⁵¹Mn in the d3/2–f7/2 shell model with a contact force, spin 1/2

⁵¹Mn is modelled as nine protons and ten neutrons outside an inert ³²S core, in the finite basis of the orbits 0d3/2 and 0f7/2 at ε = 0 and 2.9 MeV. They interact only through the contact force −C b³ δ(r₁ − r₂), for oscillator orbitals of length b, with C = 60 MeV. Bound E, the lowest of the 69 levels with spin I = 1/2 and either parity.

After allowing for any numerical error, bounds are rounded outwards (lower ones down, upper ones up). Gaps come from the printed numbers.

Diagonal elements of the interaction V, in MeV:
d3/2–d3/2, J = 0…3: −2.00, −1.20, −0.40, −1.20
d3/2–f7/2, J = 2…5: −2.69, −0.90, −0.60, −1.14 (T = 0) and 0, −0.30, 0, −0.95 (T = 1)
f7/2–f7/2, J = 0…7: −2.92, −1.53, −0.69, −0.72, −0.34, −0.69, −0.17, −1.19
Between J = 0 pairs in d3/2, f7/2, V ≈ [−2.00, −2.22; −2.22, −2.92].

Average over all determinants of protons (d3/2)⁴ (f7/2)⁵, neutrons (d3/2)⁴ (f7/2)⁶. Pair counts times means of the unrounded V, isospin 0 then 1, are 10·(−1.2000) + 18·(−0.6667) for d3/2–d3/2, 22·(−1.1786) + 66·(−0.3929) for d3/2–f7/2 and 16.875·(−0.9728) + 38.125·(−0.4169) for f7/2–f7/2. With Σε = 31.9, this centroid, taken without regard to spin, is −76.27.

H is the sum over 171 pairs of V + (ε₁ + ε₂)/18, whose lowest eigenvalues, with their (J, T), are at least −4.541 (0⁺, 1), −2.533 (2⁻, 0), −2.288 (1⁺, 0), −1.346 (3⁺, 0) and −0.982 (5⁻, 0). So E ≥ 171·(−4.541) ≥ −776.52. By Sasaki's bound one pair state holds at most (19 − 1)/2 = 9 pairs, so filling the multiplets gives E ≥ 27·(−4.541) + 45·(−2.533) + 27·(−2.288) + 63·(−1.346) + 9·(−0.982) ≥ −392.01.

Minimizing ⟨H⟩ over two-body density matrices that obey necessary conditions gives a lower bound. Coupled to good angular momentum, the matrix has 24 entries, with ⟨I²⟩ = 3/4 and ⟨T²⟩ ≥ 3/4. D, Q and G require ⟨O†O⟩ ≥ 0 for O = aa, a†a† and a†a, and T1 and T2 require ⟨O†O + OO†⟩ ≥ 0 for a†a†a† and a†a†a, in blocks labelled by the rank, parity and isospin of O. Where a row's optimum clearly violates a block not yet imposed, one is named.
conditions | blocks, largest size | E ≥ | gap | violated eigenvalue | time
D | 16, 2 | −504.20 | 16359% | G(1⁺, 0): −19 | 10 ms
DQ | 32, 2 | −99.80 | 805% | G(7⁺, 0): −0.32 | 30 ms
DG | 40, 2 | −87.57 | 335% | Q(5⁺, 0): −0.18 | 30 ms
DQG | 56, 2 | −86.22 | 283% | T2(9/2⁻, 1/2): −0.071 | 30 ms
+T1 | 89, 7 | −86.22 | 283% | T2(9/2⁻, 1/2): −0.071 | 50 ms
+T2 | 128, 20 | −84.68 | 223% | – | 0.2 s
From above, diagonalization in the better parity sector (678 states, 0.8 s) gives −78.87. So −84.68 ≤ E ≤ −78.87 MeV, with the lower bound from the +T2 row, whose own certificate isn't printed. Gaps to that upper bound are shares of 2.60 MeV, the trial state's gain below the centroid.

In the trial state, the DQG certificate's squares make up its gap of 7.35 MeV (G 90%, Q 10%). Of its 24 G blocks, these matter most. Listed, from unrounded values, are the lowest eigenvalue at the DQ optimum, the MeV lost if the block is dropped, its squares' value in the trial state, and the main transitions in its leading square.
block | eigenvalue | loss | value | transitions
(3⁺, 0) | −0.31 | 1.0 | 2.75 | 65% f7/2→f7/2, 35% d3/2→d3/2
(5⁺, 0) | −0.31 | 0.88 | 0.73 | 100% f7/2→f7/2
(5⁻, 0) | −0.32 | 0.43 | 0.53 | 79% f7/2→d3/2, 21% d3/2→f7/2
(1⁺, 1) | −0.29 | 0.19 | 1.77 | 58% f7/2→f7/2, 42% d3/2→d3/2
(1⁺, 0) | −0.31 | 0.13 | 0.02 | 96% d3/2→d3/2, 4% f7/2→f7/2
(7⁺, 0) | −0.32 | 0.12 | 0.69 | 100% f7/2→f7/2
(2⁻, 0) | −0.32 | 0.019 | 0.06 | 88% f7/2→d3/2, 12% d3/2→f7/2
(4⁻, 0) | −0.32 | 0.011 | 0.08 | 87% f7/2→d3/2, 13% d3/2→f7/2

The orbits' occupations (uncertified), and the number of pairs in the fullest J = 0 isotriplet:
optimum | d3/2 | f7/2 | pairs
DQ | 7.16 | 11.84 | 8.02
DQG | 7.55 | 11.45 | 4.03
+T1 | 7.55 | 11.45 | 4.03
+T2 | 7.69 | 11.31 | 3.80
diagonalization | 7.90 | 11.10 | 2.99

With ⟨H⟩ ≤ −78.87 added, the last rung proves that the lowest state has, on average, 5.80 to 8.00 nucleons in d3/2 and 10.99 to 13.20 in f7/2.